A sum of squares for an Ising model with transverse fields on some sites on a tree of six sites

Each site has a spin ½ with Pauli matrices X, Y, Z, and a string is a product of these. Enclose the lowest eigenvalue E₀ of
  (a) H = 3Z₁Z₂ + Z₂Z₃ + Z₃Z₄ + Z₃Z₅ + Z₃Z₆ − 4X₃ − X₆
  (b) H = 3Z₁Z₂ + 2Z₂Z₃ + 3Z₃Z₄ + 3Z₃Z₅ + 3Z₃Z₆ − 2X₃ − 3X₅
  (c) H = −Z₁Z₂ − 2Z₂Z₃ − Z₃Z₄ − Z₃Z₅ − Z₃Z₆ − 2X₂ − 4X₃

Bounds are rounded outwards (lower ones down, upper ones up). Unless stated otherwise, percentages come from the rounded numbers as printed.

(a) Giving each term its own lowest eigenvalue, E₀ ≥ −12. The aim is to write the energy as a constant plus squares A†A, whose means cannot be negative. H is unchanged by the site permutation (4 5). Average the ground state over the group that this generates, and write ≃ between operators that then have equal means. Then H ≃ 3Z₁Z₂ + Z₂Z₃ + 2Z₃Z₄ + Z₃Z₆ − 4X₃ − X₆. In A†A, two strings with real coefficients leave a cross term only if they commute, and a relative factor i reverses that. Take
  A₁ = 7 − 9X₃ + 2iZ₂Y₃ + 4iY₃Z₄ + iZ₃Y₆
    A₁†A₁ = 151 − 126X₃ + 36Z₂Z₃ + 72Z₃Z₄ − 18Y₃Y₆ + 16Z₂Z₄
  A₂ = 4 + 3Z₃Z₆ − 3X₆ − 2iY₃Z₆
    A₂†A₂ = 38 + 24Z₃Z₆ − 24X₆ − 12X₃ + 12Y₃Y₆
Let W = 2A₁†A₁ + 3A₂†A₂, and compare it with the energy term by term:
operator | coefficient in W | in 72H
Z₁Z₂ | 0 | 216
Z₂Z₃ | 2·36 = 72 | 72
Z₃Z₄ | 2·72 = 144 | 144
Z₃Z₆ | 3·24 = 72 | 72
X₃ | 2·(−126) + 3·(−12) = −288 | −288
X₆ | 3·(−24) = −72 | −72
Y₃Y₆ | 2·(−18) + 3·12 = 0 | 0
Z₂Z₄ | 2·16 = 32 | 0
1 | 2·151 + 3·38 = 416 | 0
So 72H ≃ W − 416 + 216Z₁Z₂ − 32Z₂Z₄. As ⟨W⟩ ≥ 0 and no string's mean exceeds 1 in size, E₀ ≥ (−416 − 216 − 32)/72 = −83/9 ≥ −9.2223.

For an upper bound, take these blocks side by side (unnormalized, with Z = 1 on ↑):
  |↓↑⟩ on sites 1 and 2, with ⟨Z₂⟩ = 1, ⟨Z₁Z₂⟩ = −1
  3|↑↑↑⟩ + 2|↑↑↓⟩ + 7|↓↑↑⟩ + 4|↓↑↓⟩ on sites 3, 5 and 6, with ⟨X₃⟩ = 29/39, ⟨Z₃⟩ = ⟨Z₃Z₅⟩ = −2/3, ⟨X₆⟩ = 34/39, ⟨Z₃Z₆⟩ = −14/39
  |↑⟩ on site 4, with ⟨Z₄⟩ = 1
A term's mean is the product of its parts' means in the blocks. This gives ⟨H⟩ = 3·(−1) − 2/3 − 2/3 − 2/3 − 14/39 − 4·(29/39) − 34/39 = −359/39 ≤ −9.2051.

Hence −9.2223 ≤ E₀ ≤ −9.2051, a gap of 0.19% of the trial energy's depth below the spectrum's mean (at 0). Numerically (uncertified) E₀ ≈ −9.2179, so the upper bound has 74% of the slack. Of the unrounded lower bound's slack in the ground state, in shares rounded to add up, the squares in turn hold 48%, 52%, and the leftover terms 0%.

(b) Term by term, E₀ ≥ −19. H is unchanged by the site permutation (4 6). Average the ground state over the group that this generates, and write ≃ between operators that then have equal means. Then H ≃ 3Z₁Z₂ + 2Z₂Z₃ + 6Z₃Z₄ + 3Z₃Z₅ − 2X₃ − 3X₅. Take
  A₁ = 4 + Z₂Z₃ + 3Z₃Z₄ − X₃
    A₁² = 27 + 8Z₂Z₃ + 24Z₃Z₄ − 8X₃ + 6Z₂Z₄
  A₂ = 2Z₃ + 3Z₅ − 2iY₅
    A₂†A₂ = 17 + 12Z₃Z₅ − 12X₅
Let W = A₁² + A₂†A₂:
operator | in W | in 4H
Z₁Z₂ | 0 | 12
Z₂Z₃ | 8 | 8
Z₃Z₄ | 24 | 24
Z₃Z₅ | 12 | 12
X₃ | −8 | −8
X₅ | −12 | −12
Z₂Z₄ | 6 | 0
1 | 27 + 17 = 44 | 0
So 4H ≃ W − 44 + 12Z₁Z₂ − 6Z₂Z₄. Thus E₀ ≥ (−44 − 12 − 6)/4 = −31/2 = −15.5.

For an upper bound, start from the uniform mixture with Z₁Z₂ = Z₂Z₃ = Z₃Z₄ = Z₃Z₆ = −1, X₅ = 1. With c = cos θ and s = sin θ, U = exp(iθG/2) has U†PU = cP + i·sPG if P anticommutes with G. Apply U in turn for
  G = Z₃Y₅, c₁ = 21/29, s₁ = −20/29
  G = Y₃Z₄, c₂ = 40/41, s₂ = 9/41
Only products of the fixed strings have nonzero means in the starting state, so ⟨Z₁Z₂⟩ = −1, ⟨Z₂Z₃⟩ = ⟨Z₃Z₄⟩ = ⟨Z₃Z₆⟩ = −c₂ = −40/41, ⟨Z₃Z₅⟩ = s₁c₂ = −800/1189, ⟨X₃⟩ = s₂ = 9/41, ⟨X₅⟩ = c₁ = 21/29. This gives ⟨H⟩ = 3·(−1) + 2·(−40/41) + 3·(−40/41) + 3·(−800/1189) + 3·(−40/41) − 2·(9/41) − 3·(21/29) ≤ −15.4348.

Hence −15.5 ≤ E₀ ≤ −15.4348, a gap of 0.42% of the trial energy's depth below the spectrum's mean (at 0). Numerically E₀ ≈ −15.4473, so the lower bound has 81% of the slack. The squares hold 34%, 66%, and the leftover terms 0%.

(c) Term by term, E₀ ≥ −12. H is unchanged by the site permutations (4 5 6) and (4 5). Average the ground state over the group that these generate, and write ≃ between operators that then have equal means. Then H ≃ −Z₁Z₂ − 2Z₂Z₃ − 3Z₃Z₄ − 2X₂ − 4X₃. Take
  A₁ = 3 − Z₁Z₂ − 2X₂ − Z₂Z₄
    A₁² = 15 − 6Z₁Z₂ − 12X₂ − 6Z₂Z₄ + 2Z₁Z₄
  A₂ = 6 − 2Z₂Z₃ − 3Z₃Z₆ − 4X₃
    A₂² = 65 − 24Z₂Z₃ − 36Z₃Z₆ − 48X₃ + 12Z₂Z₆ ≃ 65 − 24Z₂Z₃ − 36Z₃Z₄ − 48X₃ + 12Z₂Z₄
Let W = 2A₁² + A₂²:
operator | in W | in 12H
Z₁Z₂ | 2·(−6) = −12 | −12
Z₂Z₃ | −24 | −24
Z₃Z₄ | −36 | −36
X₂ | 2·(−12) = −24 | −24
X₃ | −48 | −48
Z₂Z₄ | 2·(−6) + 12 = 0 | 0
Z₁Z₄ | 2·2 = 4 | 0
1 | 2·15 + 65 = 95 | 0
So 12H ≃ W − 95 − 4Z₁Z₄. Thus E₀ ≥ (−95 − 4)/12 = −33/4 = −8.25.

For an upper bound, take these blocks side by side:
  |↓⟩ on site 1, with ⟨Z₁⟩ = −1
  |↑↑↓⟩ + 2|↑↓↓⟩ + 2|↓↑↓⟩ + 6|↓↓↓⟩ on sites 2, 3 and 4, with ⟨X₂⟩ = ⟨X₃⟩ = 28/45, ⟨Z₂⟩ = ⟨Z₃⟩ = −7/9, ⟨Z₂Z₃⟩ = 29/45, ⟨Z₃Z₄⟩ = 7/9
  |↓⟩ on site 5, with ⟨Z₅⟩ = −1
  |↓⟩ on site 6, with ⟨Z₆⟩ = −1
This gives ⟨H⟩ = −(−1)·(−7/9) − 2·(29/45) − 7/9 − (−7/9)·(−1) − (−7/9)·(−1) − 2·(28/45) − 4·(28/45) = −122/15 ≤ −8.1333.

Hence −8.25 ≤ E₀ ≤ −8.1333, a gap of 1.4% of the trial energy's depth below the spectrum's mean (at 0). Numerically E₀ ≈ −8.1500, so the lower bound has 86% of the slack. The squares hold 34%, 66%, and the leftover terms 0%.